Blume–Capel model on the Shastry–Sutherland lattice, with J₁, J₂, J₃, J₄ and D

The infinite Shastry–Sutherland lattice has sites (1,−2), (−2,−1), (2,1), (−1,2), repeated with periods (6,0) and (0,6), with metric R² = x² + y². Each site has a spin S = 0 or ±1, and H = Σ J SᵢSⱼ + Σ D Sᵢ², counting each pair once, with couplings labelled by symmetry class.

class | R² | example | pairs per site
1 | 8 | (4,−1) to (2,1) | 1/2
2 | 10 | (2,1) to (−1,2) | 2
3 | 20 | (−2,−1) to (2,1) | 1
4 | 32 | (1,−2) to (5,2) | 1/2

Bound the ground-state energy per site, E₀, for (J₁, J₂, J₃, J₄, D) = (6, −1, 2, 1, 3), (8, −4, 1, −1, 6), (20, 11, 4, −2, 9), (6, 3, 1, −1, 3), (3, −1, −2, 1, −1), (10, −2, −1, −2, −1) and (−8, 2, 6, 3, −1).

With spatial averages Q = ⟨S²⟩ and C = ⟨SᵢSⱼ⟩, the energy per site is E = (1/2)J₁C₁ + 2J₂C₂ + J₃C₃ + (1/2)J₄C₄ + DQ. An inequality that holds in every state of a small cluster can be averaged over all the cluster's symmetry images. That makes it a linear constraint on these moments in any configuration, periodic or not. Below, a, b, c, … are the values on a cluster's sites, in order, and brackets give the classes of their pairs. Each step adds a constraint that the last optimum violates, and minimizes E again. The steps were picked from a wider search, with the final certificate known.

For (6, −1, 2, 1, 3), E = 3Q + 3C₁ − 2C₂ + 2C₃ + (1/2)C₄. Term by term, E ≥ −15/2 at the moments (Q, C₁, C₂, C₃, C₄) = (0, −1, 1, −1, −1).
On the pair a (2,1), b (−1,2) [in class 2], the integer N = a−b has ⟨N⟩ = 0 and ⟨N²⟩ = 2Q − 2C₂, so N(N−1) ≥ 0 gives L₁ = Q − C₂ ≥ 0. It was −1 at the last optimum; now linear programming gives E ≥ −11/2 at (0, −1, 0, −1, −1).
On (4,−1), (2,1) [in class 1], a² + b² + 2ab ≥ 0 in all 3² states, so L₂ = Q + C₁ ≥ 0. It was −1; now E ≥ −9/2 at (1, −1, 1, −1, −1).
On the triangle a (2,1), b (−1,2), c (1,4) [bc in class 1; ab, ac in 2], (b+c−2a)(b+c−2a−1) ≥ 0 gives L₃ = 3Q + C₁ − 4C₂ ≥ 0. It was −2; now E ≥ −7/2 at (1, −1, 1/2, −1, −1).
On (1,−2), (2,1), (−1,2) [ab, bc in 2; ac in 3], a² + c² − ab + 2ac − bc ≥ 0 in all 3³ states, so L₄ = Q − C₂ + C₃ ≥ 0. It was −1/2; now E ≥ −5/2 at (1, −1, 1/2, −1/2, −1).
The certificate is E + 5/2 = L₂ + 2L₄ + 2(1 + C₁) + (1/2)(1 + C₄), in which no term is negative. From above, a search of periodic cells suggests S = −1 where y ≡ 2 mod 3; otherwise S = +1 (4-site cell). Per cell SᵢSⱼ sums to −2 over 2, 0 over 8, −4 over 4 and −2 over 2 pairs, and the moments are (1, −1, 0, −1, −1), so E₀ = −5/2.
Relative to the ordering energy (a uniformly random configuration’s energy minus this one’s), 2 + 5/2 = 9/2, the gap went 111%, 67%, 44%, 22%, 0, and dropping one constraint reopens it to 22% (L₂) or 22% (L₄).

For (8, −4, 1, −1, 6), E = 6Q + 4C₁ − 8C₂ + C₃ − (1/2)C₄. With L₁ to L₄, E ≥ −3 at (1, −1, 1/2, −1/2, 1).
On the sites of L₃, b² + c² − ab − ac + 2bc ≥ 0 in all 3³ states, so L₅ = Q + C₁ − C₂ ≥ 0. It was −1/2; now E ≥ −3/2 at (1, −1/3, 2/3, −1/3, 1).
On the sites of L₃, −ab − ac + bc ≥ −1 in all 3³ states, so L₆ = 1 + C₁ − 2C₂ ≥ 0. It was −2/3; now E ≥ −11/10 at (3/5, −1/5, 2/5, −1/5, 1).
On (1,−2), (5,2) [in class 4], (a−b)(a−b−1) ≥ 0 gives L₇ = Q − C₄ ≥ 0. It was −2/5; now E ≥ −9/10 at (3/5, −1/5, 2/5, −1/5, 3/5).
On the rhombus a (1,−2), b (4,−1), c (2,1), d (5,2), add these lines, whose means follow the arrows:
  2(b² + c²) + a² + d² → 6Q
  4bc → 4C₁
  −3(ab + ac + bd + cd) → −12C₂
  2ad → 2C₄
Over 3⁴ states the least sum is 0, so L₈ = 3Q + 2C₁ − 6C₂ + C₄ ≥ 0. It was −2/5; now E ≥ −2/3 at (2/3, −1/3, 1/3, −1/3, 2/3).
On a (1,−2), b (2,1), c (−1,2), d (5,2), e (1,4), add:
  2(a² + b² + c² + d² + e²) → 10Q
  4ce → 4C₁
  −(ab + bd) − 4(bc + be) → −10C₂
  2(ac + de) → 4C₃
  −4ad → −4C₄
Over 3⁵ states the least sum is 0, so L₉ = 5Q + 2C₁ − 5C₂ + 2C₃ − 2C₄ ≥ 0. It was −1; now E ≥ −1/6 at (2/3, −1/3, 1/3, 1/6, 2/3).
The certificate is E + 1/6 = (5/3)L₅ + (1/6)L₆ + (1/12)L₇ + (7/12)L₈ + (1/2)L₉. Take S = −1 where y ≡ 1, 2, 5, 16 mod 18; S = +1 for 7, 10, 11, 14; otherwise S = 0 (12-site cell). Per cell SᵢSⱼ sums to −2 over 6, 8 over 24, 2 over 12 and 4 over 6 pairs, which matches the optimum, so E₀ = −1/6.
Relative to the ordering energy, 4 + 1/6 = 25/6, the gap went 68%, 32%, 22%, 18%, 12%, 0, and dropping one constraint reopens it to 8.0% (L₅), 2.0% (L₆), 0.80% (L₇), 12% (L₈) or 12% (L₉). For general couplings the multipliers are (4J₁ + 8J₂ − J₃ + J₄ + 2D)/6 on L₅, (J₁ − 4J₂ − J₃ − 2J₄ − 4D)/6 on L₆, (2D − 2J₁ − 4J₂ − 16J₃ − 5J₄)/12 on L₇, (J₄ + 2D − 2J₁ − 4J₂ − 4J₃)/12 on L₈ and J₃/2 on L₉. Varying J₂ alone, the proof holds for −21/4 ≤ J₂ ≤ −15/4. Above −15/4 the structure is beaten by S = 0 everywhere, with moments (0, 0, 0, 0, 0).

For (20, 11, 4, −2, 9), E = 9Q + 10C₁ + 22C₂ + 4C₃ − C₄. With L₁ to L₉, E ≥ −28 at (1, −1, −1, −1, 1).
On the sites of L₃, ab + ac + bc ≥ −1 in all 3³ states, so L₁₀ = 1 + C₁ + 2C₂ ≥ 0. It was −2; now E ≥ −16 at (0, 1, −1, −1, 0).
On the sites of L₁, b² + ab ≥ 0 in all 3² states, so L₁₁ = Q + C₂ ≥ 0. It was −1; now E ≥ −11 at (1/2, 0, −1/2, −1, 1/2).
On a (1,−2), b (4,−1), c (2,1), d (−1,2), e (5,2), f (1,4), add:
  2(c² + d² + f²) → 6Q
  4df + 2bc → 6C₁
  4(cd + cf) + 2(ac + ce) + ab + be → 14C₂
  2(ad + ef) → 4C₃
  −ae → −C₄
Over 3⁶ states the least sum is −3, so L₁₂ = 3 + 6Q + 6C₁ + 14C₂ + 4C₃ − C₄ ≥ 0. It was −11/2; now E ≥ −6 at (1/3, −1/3, −1/3, 1/6, −1).
On the sites of L₃, b² + c² + ab + ac + 2bc ≥ 0 in all 3³ states, so L₁₃ = Q + C₁ + C₂ ≥ 0. It was −1/3; now E ≥ −11/2 at (1/2, 0, −1/2, 0, −1).
On the sites of L₁₂, add:
  3c² + a² + b² + d² + e² + f² → 8Q
  5bc + 3df → 8C₁
  4(ac + cd + ce + cf) + 3(ab + be) → 22C₂
  2(ad + ef) → 4C₃
Over 3⁶ states the least sum is −4, so L₁₄ = 2 + 4Q + 4C₁ + 11C₂ + 2C₃ ≥ 0. It was −3/2; now E ≥ −34/7 at (5/7, −3/7, −2/7, 0, 5/7).
On the sites of L₁₂, add:
  2(c² + d² + f²) + a² + e² → 8Q
  4df + 2bc → 6C₁
  4(cd + cf) + 2(ac + ce) + ab + be → 14C₂
  2(ad + ef) → 4C₃
  −2ae → −2C₄
Over 3⁶ states the least sum is −2, so L₁₅ = 1 + 4Q + 3C₁ + 7C₂ + 2C₃ − C₄ ≥ 0. It was −1/7; now E ≥ −19/4 at (3/4, −1/2, −1/4, −1/8, 1/2).
The certificate is E + 19/4 = (7/4)L₁₀ + (1/4)L₁₂ + (3/2)L₁₃ + (3/4)L₁₄ + (3/4)L₁₅. Take S = 0 where 5x − y ≡ 1, 5, 7, 11 mod 24; S = −1 for 3, 17, 21, 23; otherwise S = +1 (16-site cell). Per cell SᵢSⱼ sums to −4 over 8, −8 over 32, −2 over 16 and 4 over 8 pairs, which matches the optimum, so E₀ = −19/4.
Relative to the ordering energy, 6 + 19/4 = 43/4, the gap went 216%, 105%, 58%, 12%, 7.0%, 1.0%, 0, and dropping one constraint reopens it to 5.4% (L₁₀), 2.3% (L₁₂), 2.3% (L₁₃), 7.0% (L₁₄) or 1.0% (L₁₅). The simpler choice of S = −1 where y ≡ 1, 5 mod 9; S = +1 for 4, 8; otherwise S = 0 (12-site cell) has moments (2/3, −1/3, −1/3, 1/6, 2/3), so the certificate's nonzero term is L₁₂ = 1/3, and it lies (1/4)·(1/3) = 1/12 above the lower bound.

For (6, 3, 1, −1, 3), E = 3Q + 3C₁ + 6C₂ + C₃ − (1/2)C₄. With L₁ to L₁₅, E ≥ −7/6 at (2/3, −1/3, −1/3, 1/6, 2/3).
The certificate is E + 7/6 = (1/6)L₇ + (1/2)L₁₀ + (5/6)L₁₃ + (1/6)L₁₄ + (1/3)L₁₅. Take S = −1 where y ≡ 1, 5 mod 9; S = +1 for 4, 8; otherwise S = 0 (12-site cell). Per cell SᵢSⱼ sums to −2 over 6, −8 over 24, 2 over 12 and 4 over 6 pairs, which matches the optimum, so E₀ = −7/6.
Relative to the ordering energy, 2 + 7/6 = 19/6, dropping one constraint reopens the gap to 2.6% (L₇), 5.3% (L₁₀), 6.6% (L₁₃), 2.6% (L₁₄) or 1.5% (L₁₅). As C₁ = −1/3 − (2/3)L₇ + L₁₀ + (2/3)L₁₃ − (2/3)L₁₄ + (2/3)L₁₅, any configuration within ε of E₀ has −1/3 − 4ε ≤ C₁ ≤ −1/3 + 2ε.

For (3, −1, −2, 1, −1), E = −Q + (3/2)C₁ − 2C₂ − 2C₃ + (1/2)C₄. With L₁ to L₁₅, E ≥ −5 at (1, −1, 0, 1, −1).
The certificate is E + 5 = L₆ + (1 − Q) + (1/2)(1 + C₁) + 2(1 − C₃) + (1/2)(1 + C₄). Take S = −1 where 3x − y ≡ 1, 11 mod 12; otherwise S = +1 (8-site cell). Per cell SᵢSⱼ sums to −4 over 4, 0 over 16, 8 over 8 and −4 over 4 pairs, which matches the optimum, so E₀ = −5.
For general couplings the multipliers are −J₂ on L₆, −D on (1 − Q), (J₁ + 2J₂)/2 on (1 + C₁), −J₃ on (1 − C₃) and J₄/2 on (1 + C₄). Varying J₂ alone, the proof holds for −3/2 ≤ J₂ ≤ 0.

For (10, −2, −1, −2, −1), E = −Q + 5C₁ − 4C₂ − C₃ − C₄. With L₁ to L₁₅, E ≥ −8 at (1, −1, 0, 1, 1).
On a (1,−2), b (−1,2), c (5,2), d (1,4) [bd in 1; ab, cd in 3; ac in 4], a² + b² + c² + d² − ab − 2ac + 2bd − cd ≥ 0 in all 3⁴ states, so L₁₆ = 2Q + C₁ − C₃ − C₄ ≥ 0. It was −1; now E ≥ −7 at (1, −1, 0, 1, 0).
The certificate is E + 7 = 2L₆ + L₁₆ + 3(1 − Q) + 2(1 + C₁). Take S = −1 where y ≡ 0, 1 mod 4; otherwise S = +1 (8-site cell). Per cell SᵢSⱼ sums to −4 over 4, 0 over 16, 0 over 8 and 4 over 4 pairs, and the moments are (1, −1, 0, 0, 1), so E₀ = −7.
Relative to the ordering energy, −2/3 + 7 = 19/3, the gap went 16%, 0, and dropping one constraint reopens it to 16% (L₁₆). Dropping just L₆ costs nothing. The simpler choice of S = −1 where y ≡ 2 mod 3; otherwise S = +1 (4-site cell) has moments (1, −1, 0, −1, −1), so the certificate's nonzero term is L₁₆ = 3, and it lies 3 above the lower bound.

For (−8, 2, 6, 3, −1), E = −Q − 4C₁ + 4C₂ + 6C₃ + (3/2)C₄. With L₁ to L₁₆, E ≥ −339/22 at (1, 1, −8/11, −1, −1).
On the sites of L₄, ab + ac + bc ≥ −1 in all 3³ states, so L₁₇ = 1 + 2C₂ + C₃ ≥ 0. It was −16/11; now E ≥ −25/2 at (1, 1, 0, −1, −1).
On the sites of L₁₆, ab + ac − bd + cd ≥ −2 in all 3⁴ states, so L₁₈ = 2 − C₁ + 2C₃ + C₄ ≥ 0. It was −2; now E ≥ −19/2 at (1, 1, 0, −1, 1).
The certificate is E + 19/2 = 2L₁₇ + (3/2)L₁₈ + (1 − Q) + (5/2)(1 − C₁) + (1 + C₃). Take S = −1 where x − y ≡ 1 mod 4; otherwise S = +1 (8-site cell). Per cell SᵢSⱼ sums to 4 over 4, 0 over 16, −8 over 8 and 4 over 4 pairs, which matches the optimum, so E₀ = −19/2.
Relative to the ordering energy, −2/3 + 19/2 = 53/6, the gap went 67%, 34%, 0, and dropping one constraint reopens it to 32% (L₁₇) or 34% (L₁₈). As C₄ = 1 + L₁₈ − (1 − C₁) − 2(1 + C₃), and C₄ ≤ 1 always, any configuration within ε of E₀ has 1 − 2ε ≤ C₄ ≤ 1.

The searches whose results were kept took 0.5 s.